Si–H stretches of disilylmethane with 2 quanta

In disilylmethane (SMILES [SiH3]C[SiH3]), take 3 Si–H bonds that share their Si atom, namely those of one SiH₃ group, and no other motion. With Δrᵢ a bond's extension and Morse parameters a = 1.46 Å⁻¹, let xᵢ = aᵢΔrᵢ ∈ ℝ, pᵢ = −i∂/∂xᵢ and yᵢ = 1 − exp(−xᵢ). Masses, angles and B3LYP/def2-SVP force constants, rounded, give in cm⁻¹

H = 36.9(p₁² + p₂² + p₃²) − 0.81(p₁p₂ + p₁p₃ + p₂p₃) + 33500(y₁² + y₂²) + 33400y₃² + 690y₁y₂ + 710(y₁y₃ + y₂y₃).

With eigenvalues E₀ ≤ E₁ ≤ … counted by multiplicity, enclose the cluster E₄ to E₉, in which the bonds share 2 quanta. All claims are about this model, not about experiment.

Bounds, including derived ones and the highest Ritz value, are rounded outwards (lower ones down, upper ones up), and the fraction paid for each cross term is rounded up. Percentages come from the printed numbers.

Uncoupled, the Morse levels are 2223.646(v + ½) − 36.9(v + ½)² for bonds 1, 2 and 2220.324(v + ½) − 36.9(v + ½)² for bond 3. In products of those states the cluster's diagonal energies are 7534.1 for |200⟩, |020⟩; 7608.7 for |110⟩; 7605.4 for |101⟩, |011⟩; 7527.5 for |002⟩. Moving one quantum gives elements such as ⟨200|H|110⟩ = −1.0, ⟨200|H|101⟩ = −0.5, ⟨110|H|101⟩ = −0.4 and ⟨101|H|011⟩ = −0.7; for harmonic bonds 1 and 2 with a single quantum it would be −0.405·30.13 + 345/30.13 = −0.8, where 30.13 is √(33500/36.9). The eigenvalues of this block are the usual local-mode estimate, and are not bounds.

To count levels, pay for each cross term out of its two squares (2|ab| ≤ a² + b²). That leaves 0.978 of the pᵢ² terms and 0.978 of the yᵢ² terms, so H is at least a sum of Morse oscillators with levels 2174.725(v + ½) − 36.0882(v + ½)² for bonds 1, 2 and 2171.477(v + ½) − 36.0882(v + ½)² for bond 3. It gives E₄ ≥ 7359.8, which is 167 too low. But it has just 10 states with at most 2 quanta, and the lowest of the others, |003⟩, proves E₁₀ ≥ 9314.7.

That is 1706 above the highest Ritz value in those 10 products, 7608.92, so Temple's inequality, with that Ritz vector's variance, gives E₉ ≥ 7606.50. For the other levels it would divide by spacings inside the cluster. Lehmann's method needs only the outer gap: if (H − λ)(H − 9314.7) is negative on a j-dimensional space, then E_(10−j) > λ. The table gives the distance between Lehmann's and Ritz's bounds before rounding (but with their floating-point margins), for three levels and for the widest in the cluster, which is also given relative to the cluster's spread of 81.4.

quanta in the basis | functions | E₀ | E₄ | E₉ | widest | widest/spread | time
≤ 2 | 10 | 0.019 | 2.2 | 2.3 | 3.4 | 4.2% | 50 ms
≤ 4 | 35 | 9.2×10⁻⁵ | 0.21 | 0.21 | 0.31 | 0.38% | 100 ms
≤ 6 | 84 | 9.5×10⁻⁷ | 0.0020 | 0.0019 | 0.0021 | 0.0026% | 100 ms
≤ 8 | 165 | 8.0×10⁻⁸ | 3.4×10⁻⁵ | 2.7×10⁻⁵ | 3.4×10⁻⁵ | 4.2×10⁻⁵% | 400 ms

The best enclosures are 3306.32603 ≤ E₀ ≤ 3306.32604 and the following. The last column is the Ritz state's weight on products with all quanta in one bond, uncertified.

level | enclosure | block's eigenvalue | which is | weight
E₄ | [7526.59143, 7526.59148] | 7527.522 | too high | 1.00
E₅ | [7533.16161, 7533.16166] | 7534.095 | too high | 1.00
E₆ | [7533.25157, 7533.25161] | 7534.169 | too high | 1.00
E₇ | [7603.57073, 7603.57077] | 7604.65 | too high | 0.0003
E₈ | [7605.34817, 7605.34821] | 7606.142 | too high | 9×10⁻⁵
E₉ | [7607.94315, 7607.94318] | 7608.804 | too high | 0.0004

The same calculation encloses the lower clusters. The lowest 3 levels of a cluster span [4.3468, 4.3470] with 1 quantum and [6.6600, 6.6602] with 2. So for these Si–H bonds the span provably grows from 1 to 2 quanta.

Gaps and ratios use the printed bounds unless stated. Intermediate decimals and uncertified values are each rounded from full precision.